Casimir bounds for a Heisenberg magnet in a field on the infinite union-jack lattice

Site i has spin sᵢ and spin vector Sᵢ (ħ = 1), for which its name also stands. Letters name the sites of a cell, subscripts give the cell's coordinates, and H is the sum of h over all translations. Enclose the ground-state energy per cell, e₀, for
  h = 2a₀₀·b₀₀ + 2a₁₀·b₀₀ + 2a₀₁·b₀₀ + 2a₁₁·b₀₀ + a₀₀·a₁₀ + a₀₀·a₀₁ − 14(a₀₀ᶻ + b₀₀ᶻ), with all spins 1

Bounds are rounded outwards (lower ones down, upper ones up). Percentages come from the rounded numbers as printed.

Giving each term its own lowest eigenvalue, e₀ ≥ −48. Larger blocks can do better, and the addition of angular momenta solves some of them. Translates of a term count as the same term.

If the spins of two groups of sites add up to p ≥ q, the scalar product of their spin vectors is at least −q(p + 1). Two groups of sites whose spins add up to p and q have, at total spin S, a scalar product of at least [S(S+1) − p(p+1) − q(q+1)]/2. When a block's field μ equals one of its allowed values of S, S(S+1)/2 − μS is least there. Allowing single bonds to take shares of the field, write h as the sum of the left sides in
  2[a₁₁·b₀₀ − 2(b₀₀ + a₁₁)ᶻ] ≥ 2[(6 − 2·2)/2 − 4] = −6
  a₀₁·a₀₀ ≥ −1·2 = −2
  2[a₀₁·b₀₀ − (b₀₀ + a₀₁)ᶻ] ≥ 2[(2 − 2·2)/2 − 1] = −4
  a₁₀·a₀₀ ≥ −2
  2[a₁₀·b₀₀ − 2(b₀₀ + a₁₀)ᶻ] ≥ −6
  2[a₀₀·b₀₀ − 2(a₀₀ + b₀₀)ᶻ] ≥ −6
The shared terms add up: −2·2 − 2 − 2·2 − 2·2 = −14 for a₀₀ᶻ, b₀₀ᶻ. So e₀ ≥ −26.

Allowing stars (a site with some of its neighbours), write h as the sum of the left sides in
  a₀₁·b₀₀ − (b₀₀ + a₀₁)ᶻ ≥ (2 − 2·2)/2 − 1 = −2
  a₀₀·b₀₀ − (a₀₀ + b₀₀)ᶻ ≥ −2
  2[a₁₁·(b₀₀ + b₀₁) − 2(b₀₀ + b₀₁ + a₁₁)ᶻ] ≥ 2[(6 − 2 − 6)/2 − 4] = −10
  a₀₁·(a₀₀ + b₀₁) − 2(a₀₀ + a₀₁ + b₀₁)ᶻ ≥ (6 − 2 − 6)/2 − 4 = −5
  a₁₁·(b₁₀ + a₀₁) − 2(b₁₀ + a₀₁ + a₁₁)ᶻ ≥ −5
Here 1 + 1 = 2 for a₀₁·b₀₀, a₀₀·b₀₀; −1 − 1 − 2·2 − 1·4 − 1·4 = −14 for a₀₀ᶻ; −1 − 1 − 2·4 − 1·2 − 1·2 = −14 for b₀₀ᶻ. So e₀ ≥ −24.

Over all pairs of a group with total spin S, Σ Sᵢ·Sⱼ = [S(S+1) − Σ sᵢ(sᵢ+1)]/2. Allowing fully connected groups, write h as the sum of the left sides in
  (1/2)[a₁₁·b₀₀ − 2(b₀₀ + a₁₁)ᶻ] ≥ (1/2)[(6 − 2·2)/2 − 4] = −3/2
  (1/2)[a₁₀·b₀₀ − 2(b₀₀ + a₁₀)ᶻ] ≥ −3/2
  (1/2)[a₁₁·(b₀₀ + b₀₁) − 2(b₀₀ + b₀₁ + a₁₁)ᶻ] ≥ (1/2)[(6 − 2 − 6)/2 − 4] = −5/2
  a₁₀·(b₀₀ + b₁₀) − 3(b₀₀ + a₁₀ + b₁₀)ᶻ ≥ (12 − 2 − 6)/2 − 9 = −7
  a₀₀·b₀₀ + a₀₀·a₀₁ + b₀₀·a₀₁ − 2(a₀₀ + b₀₀ + a₀₁)ᶻ ≥ (6 − 3·2)/2 − 4 = −4
  b₀₀·a₀₁ + b₀₀·a₁₁ + a₀₁·a₁₁ − 2(b₀₀ + a₀₁ + a₁₁)ᶻ ≥ −4
Here 1/2 + 1/2 + 1 = 2 for a₁₁·b₀₀, a₁₀·b₀₀; −(1/2)·2 − (1/2)·2 − (1/2)·2 − 1·3 − 1·4 − 1·4 = −14 for a₀₀ᶻ; −(1/2)·2 − (1/2)·2 − (1/2)·4 − 1·6 − 1·2 − 1·2 = −14 for b₀₀ᶻ; 1 + 1 = 2 for a₀₀·b₀₀, a₀₁·b₀₀. So e₀ ≥ −41/2 = −20.5.

Allowing bipartite blocks (two groups with every bond between them), write h as the sum of the left sides in
  (1/3)[a₁₁·(b₀₀ + b₁₀) − 3(b₀₀ + b₁₀ + a₁₁)ᶻ] ≥ (1/3)[(12 − 2 − 6)/2 − 9] = −7/3
  a₁₁·(b₀₀ + b₀₁) − 3(b₀₀ + b₀₁ + a₁₁)ᶻ ≥ −7
  (2/3)[a₀₀·b₀₀ + a₀₀·a₁₀ + b₀₀·a₁₀ − 2(a₀₀ + b₀₀ + a₁₀)ᶻ] ≥ (2/3)[(6 − 3·2)/2 − 4] = −8/3
  a₀₀·b₀₀ + a₀₀·a₀₁ + b₀₀·a₀₁ − 2(a₀₀ + b₀₀ + a₀₁)ᶻ ≥ −4
  (1/3)[b₀₀·a₀₁ + b₀₀·a₁₁ + a₀₁·a₁₁ − 2(b₀₀ + a₀₁ + a₁₁)ᶻ] ≥ (1/3)[(6 − 3·2)/2 − 4] = −4/3
  (1/3)[(a₀₁ + a₁₁)·(b₀₀ + b₀₁) − 3(b₀₀ + a₀₁ + b₀₁ + a₁₁)ᶻ] ≥ (1/3)[(12 − 2·6)/2 − 9] = −3
Here 1/3 + 1 + 1/3 + 1/3 = 2 for a₁₁·b₀₀, a₀₁·b₀₀; −(1/3)·3 − 1·3 − (2/3)·4 − 1·4 − (1/3)·4 − (1/3)·6 = −14 for a₀₀ᶻ; −(1/3)·6 − 1·6 − (2/3)·2 − 1·2 − (1/3)·2 − (1/3)·6 = −14 for b₀₀ᶻ; 1 + 2/3 + 1/3 = 2 for a₁₀·b₀₀; 2/3 + 1 + 1/3 = 2 for a₀₀·b₀₀; 2/3 + 1/3 = 1 for a₀₀·a₁₀. So e₀ ≥ −61/3 ≥ −20.3334.

For an upper bound, take coherent spins in a plane that contains the field, with sites a to b at 330°, 30° from the field in every cell. Each bond gives its coupling times sᵢsⱼ times a cosine, and each site its field term with sᵢ times a cosine. Leaving out any zeros, ⟨h⟩ = 2·(1/2) + 2·(1/2) + 2·(1/2) + 2·(1/2) + 1 + 1 − 14·(√3/2) − 14·(√3/2) = 6 − 14√3 ≤ −18.2487.

Hence −20.3334 ≤ e₀ ≤ −18.2487, a gap of 11% of the trial energy's depth below the spectrum's mean (at 0).